One electron in B₂H₂¹¹⁺, with neighbouring nuclei 1.2 bohr apart

Nuclei of charges 5, 1, 5 and 1 are fixed in order round a square of side 1.2 bohr. In atomic units and in the continuum, an electron has h = −∇²/2 − Σ Zₖ/rₖ. Bound its lowest level E.

Final and intermediate bounds are rounded outwards (lower ones down, upper ones up), with their coefficients rounded in the safe direction and distances between nuclei down. Gaps come from the printed bounds.

1. The united atom. With kinetic shares 5/12, 1/12, 5/12, 1/12, h is an average of atoms of charge 12, so E ≥ −12²/2 = −72.

2. A ball around each nucleus. For any vector field F, −∇² ≥ div F − F². Take F outward, of size Z(1 − x²) with x = r/a, in disjoint balls of radius a, and zero outside. In a ball that leaves the potential −W, with W ≤ Z²(1 − x²)²/2 + 2Zx/a + Σ Zₖ/(dₖ − ax), summed over the other nuclei at distances dₖ. That sum is convex, so it lies below its chord. The resulting quartic is convex for x ≥ 0.6, and below that x² − x⁴/2 ≥ 0.82x². Outside the balls the attraction is harmonic, so it peaks on a surface, where it's below W. Hence E ≥ −max W.
Nuclei 1 and 3, a = 0.78: the chord runs from 2/1.2 + 5/1.697 ≤ 4.614 to 2/0.42 + 5/0.917 ≤ 10.22, so
W ≤ 17.114 + 18.43x − 25x² + 25x⁴/2 ≤ max(17.114 + 18.43²/(4·20.5), 23.044) ≤ 23.05.
Nuclei 2 and 4, a = 0.42: the chord runs from 10/1.2 + 1/1.697 ≤ 8.923 to 10/0.78 + 1/1.277 ≤ 13.61, so
W ≤ 9.423 + 9.449x − x² + x⁴/2 ≤ max(9.423 + 0.6·9.449 − 0.36·0.82, 18.372) ≤ 18.38.
So E ≥ −23.05.

3. A trial state. Put e^(−s) at nucleus 1, with s = 5r. Its kinetic energy is (1/2)·5², and its potential is 5·v(s), with v = 1/s − (1/s + 1)e^(−2s).
Charge 5 at the centre: v = 1.
Charge 2 at distance 1.2: s = 6 and v ≥ 0.16665.
Charge 5 at distance 1.2√2: s ≤ 8.4853 and v ≥ 0.11785.
So E ≤ (1/2)·5² − 5·(5 + 2·0.16665 + 5·0.11785) ≤ −17.11.

Result: −23.05 ≤ E ≤ −17.11. Relative to the trial state's total binding, 17.11, the gaps are 321% (united atom) and 34.7% (balls). The nuclei repel by 20/1.2 + 26/(1.2√2) ≥ 31.98, so the total is at least 8.93, above the −25/2 of separated nuclei.

Second case. Nuclei of charges 5, 1, 5 and 1 are fixed in order round a square of side 1.65 bohr.

1. The united atom. As in the last case.

2. A ball around each nucleus.
Nuclei 1 and 3, a = 1.0725: the chord runs from 2/1.65 + 5/2.333 ≤ 3.356 to 2/0.5775 + 5/1.2605 ≤ 7.430, so
W ≤ 15.856 + 13.40x − 25x² + 25x⁴/2 ≤ max(15.856 + 13.40²/(4·20.5), 16.756) ≤ 18.05.
Nuclei 2 and 4, a = 0.5775: the chord runs from 10/1.65 + 1/2.333 ≤ 6.490 to 10/1.0725 + 1/1.7555 ≤ 9.894, so
W ≤ 6.99 + 6.868x − x² + x⁴/2 ≤ max(6.99 + 0.6·6.868 − 0.36·0.82, 13.358) ≤ 13.36.
So E ≥ −18.05.

3. A trial state. Put e^(−s) at nucleus 1, with s = 5r. Its kinetic energy is (1/2)·5², and its potential is 5·v(s), with v = 1/s − (1/s + 1)e^(−2s).
Charge 5 at the centre: v = 1.
Charge 2 at distance 1.65: s = 8.25 and v ≥ 0.12121.
Charge 5 at distance 1.65√2: s ≤ 11.668 and v ≥ 0.085704.
So E ≤ (1/2)·5² − 5·(5 + 2·0.12121 + 5·0.085704) ≤ −15.85.

Result: −18.05 ≤ E ≤ −15.85. Relative to the trial state's total binding, 15.85, the gaps are 354% (united atom) and 13.9% (balls). The nuclei repel by 20/1.65 + 26/(1.65√2) ≥ 23.26, so the total is at least 5.21, above the −25/2 of separated nuclei.

Third case. Nuclei of charges 5, 1, 5 and 1 are fixed in order round a square of side 3 bohr.

1. The united atom. As in the last case.

2. A ball around each nucleus.
Nuclei 1 and 3, a = 1.95: the chord runs from 2/3 + 5/4.242 ≤ 1.846 to 2/1.05 + 5/2.292 ≤ 4.087, so
W ≤ 14.346 + 7.370x − 25x² + 25x⁴/2 ≤ max(14.346 + 7.370²/(4·20.5), 9.216) ≤ 15.01.
Nuclei 2 and 4, a = 1.05: the chord runs from 10/3 + 1/4.242 ≤ 3.570 to 10/1.95 + 1/3.192 ≤ 5.442, so
W ≤ 4.07 + 3.777x − x² + x⁴/2 ≤ max(4.07 + 0.6·3.777 − 0.36·0.82, 7.347) ≤ 7.35.
So E ≥ −15.01.

3. A trial state. Put e^(−s) at nucleus 1, with s = 5r. Its kinetic energy is (1/2)·5², and its potential is 5·v(s), with v = 1/s − (1/s + 1)e^(−2s).
Charge 5 at the centre: v = 1.
Charge 2 at distance 3: s = 15 and v ≥ 0.066666.
Charge 5 at distance 3√2: s ≤ 21.214 and v ≥ 0.047138.
So E ≤ (1/2)·5² − 5·(5 + 2·0.066666 + 5·0.047138) ≤ −14.34.

Result: −15.01 ≤ E ≤ −14.34. Relative to the trial state's total binding, 14.34, the gaps are 402% (united atom) and 4.7% (balls). The nuclei repel by 20/3 + 26/(3√2) ≥ 12.79, so the total is at least −2.22, above the −25/2 of separated nuclei.